Is there a gap in a chain of 4 species with biased exchange?

Each site of an infinite chain has the states |0⟩, |1⟩, |2⟩, |3⟩, and H = Σhᵢ, where hᵢ acts on 2 consecutive sites as 2P₁ + P₂ + P₃ + 3P₄ + P₅ + 3P₆ + (1/2)P₇, with orthogonal projectors on
P₁: |01⟩ − 4|10⟩
P₂: |02⟩ − 2|20⟩
P₃: 3|03⟩ − |30⟩
P₄: |12⟩ − 2|21⟩
P₅: 2|13⟩ − 3|31⟩
P₆: 3|23⟩ − |32⟩
P₇: the span of |11⟩, |22⟩, |33⟩
Bound Δ, the infimum of the positive spectrum over all finite defects and domain walls between zero-energy states.

All bounds are rounded outwards (lower ones down, upper ones up). The percentage width comes from the printed bounds, as does the percentage after “at least”, which is rounded down.

The moves conserve the counts N(1), N(2) and N(3). Up to period 3, the repeating pattern on which no term acts is 0.

Upper bounds. H maps a finite defect in such patterns only to other shapes and positions of it, and any positive level among these is at least Δ (z is the Bloch phase per step, tried at ±1). A search of hundreds of defects for low levels gave these examples:
- …000 1 000… only hops, in steps of 1. On it 17H = 34 − 8z − 8z⁻¹. At z = 1 this is 18/17.
- …000 3 000… only hops, in steps of 1. On it 10H = 10 − 3z − 3z⁻¹. At z = 1 this is 2/5.
- …000 2 000… only hops, in steps of 1. On it 5H = 5 − 2z − 2z⁻¹. At z = 1 this is 1/5.

On 3 sites, h₁+h₂ splits the strings on which it acts into connected classes. Those with the lowest nonzero levels are:
013 031 103 130 301 310: [[940,−1020,−1040,0,0,0], [−1020,3519,0,0,−663,0], [−1040,0,6149,−663,0,0], [0,0,−663,901,0,−1020], [0,−663,0,0,481,−1040], [0,0,0,−1020,−1040,5690]]/2210, eigenvalues 0, 0.238, 0.315, 1.78, 2.74, …
022 202 220: [[7,−4,0], [−4,10,−4], [0,−4,13]]/10, characteristic polynomial (x − 1)(100x² − 200x + 59), eigenvalues (10 − √41)/10, 1, (10 + √41)/10
033 303 330: [[14,−3,0], [−3,10,−3], [0,−3,6]]/10, characteristic polynomial (x − 1)(50x² − 100x + 33), eigenvalues (10 − √34)/10, 1, (10 + √34)/10
112 121 211 (and 1 more with this spectrum): [[11,−12,0], [−12,30,−12], [0,−12,29]]/10, characteristic polynomial 100x³ − 700x² + 1231x − 381, eigenvalues 0.392, 2.21, 4.40
113 131 311 (and 1 more with this spectrum): [[21,−12,0], [−12,26,−12], [0,−12,31]]/26, characteristic polynomial (x − 1)(676x² − 1352x + 363), eigenvalues (26 − √313)/26, 1, (26 + √313)/26
223 232 322 (and 1 more with this spectrum): [[32,−9,0], [−9,30,−9], [0,−9,8]]/10, characteristic polynomial 50x³ − 350x² + 647x − 222, eigenvalues 0.442, 2.44, 4.12

A short certificate, checked exactly, is M = 0.31{h₁,h₂} + 0.48{h₂,h₃} + 0.21{h₃,h₄} + 0.75{h₁,h₃} + 0.25{h₂,h₄} + {h₁,h₄} + ΣᵢΣ_P aᵢ(P) g(P) Pᵢ ≥ 0, where h = Σg(P) P:
projector | g | a₁, a₂, a₃, a₄ | g − Σa
P₁ | 2 | 0.1, 0.95, 0.8, 0.09 | 0.06
P₂ | 1 | 0.1, 0.4, 0.2, 0.24 | 0.06
P₃ | 1 | 0.15, 0.5, 0.26, 0.03 | 0.06
P₄ | 3 | 0.2, 0.5, 0.95, 1.29 | 0.06
P₅ | 1 | 0.2, 0.25, 0.33, 0.16 | 0.06
P₆ | 3 | 0.3, 0.75, 1.3, 0.59 | 0.06
P₇ | 1/2 | 0.1, 0.1, 0.15, 0.09 | 0.06
The anticommutators have total weight 1 at each distance up to 3, as in H², and farther terms commute and have products ≥ 0. So the translates of M add up to at most H² − 0.06H, and Δ ≥ 0.06.

Lower bounds. Let εₘ be the least nonzero level of m consecutive terms with open ends. Terms more than 1 apart commute, so their products are ≥ 0, and ‖h‖ ≤ 3. Squaring the block and adding its translates, as Knabe did, then gives Δ ≥ (mεₘ − 3)/(m − 1), which no length below makes positive. More flexibly, a semidefinite program makes Σᵢⱼhᵢhⱼ/(m − |i − j|) − γΣhᵢ/m + Y⊗1 − 1⊗Y ≥ 0 on the block, where Y acts on the excited states of m − 1 terms, within each class of strings that they connect. Over all translates Y cancels and only distant products are missing, so H² ≥ γH and Δ ≥ γ.
m | largest matrix | εₘ ≥ | in the class of | unknowns in Y | γ | seconds
2 | 6 | 0.2383 | 013 | 9 | fails (≈ −0.67) | 0.04
3 | 24 | 0.1680 | 0013 | 126 | 0.127 | 0.2
4 | 60 | 0.1571 | 00013 | 1413 | 0.199999 | 1
5 | 180 | 0.1531 | 000123 | – | not run | 0.5

What mattered at m = 4. Each version of that inequality is limited by a worst block state (uncertified), whose products at distance 0, 1, … add up to about the best γ, in units of its energy. With Y = 0 it has 42, 42, 13, 3% of its energy on successive terms, whereas Y forces equal shares.
version | % of its energy in the leading parts of h | products by distance | γ
Y = 0 | P₅: 50, P₁: 35, P₃: 10, P₂: 3, the rest: 2 | 1.382, −1.555, 0.031, 0.001 | none
no products beyond distance 1 | P₅: 58, P₁: 28, P₃: 14 | 1.282, −1.380 | none
full | P₂: 100 | 1.000, −0.800, ≈0, ≈0 | 0.199999

So 0.199999 ≤ Δ ≤ 1/5, a width of under 0.001% of the upper bound. The level ε₅ ≤ 0.1532, with 2, 12, 45, 38, 3% of its energy on successive terms, lies at least 23% below Δ: the ends put it inside the bulk gap.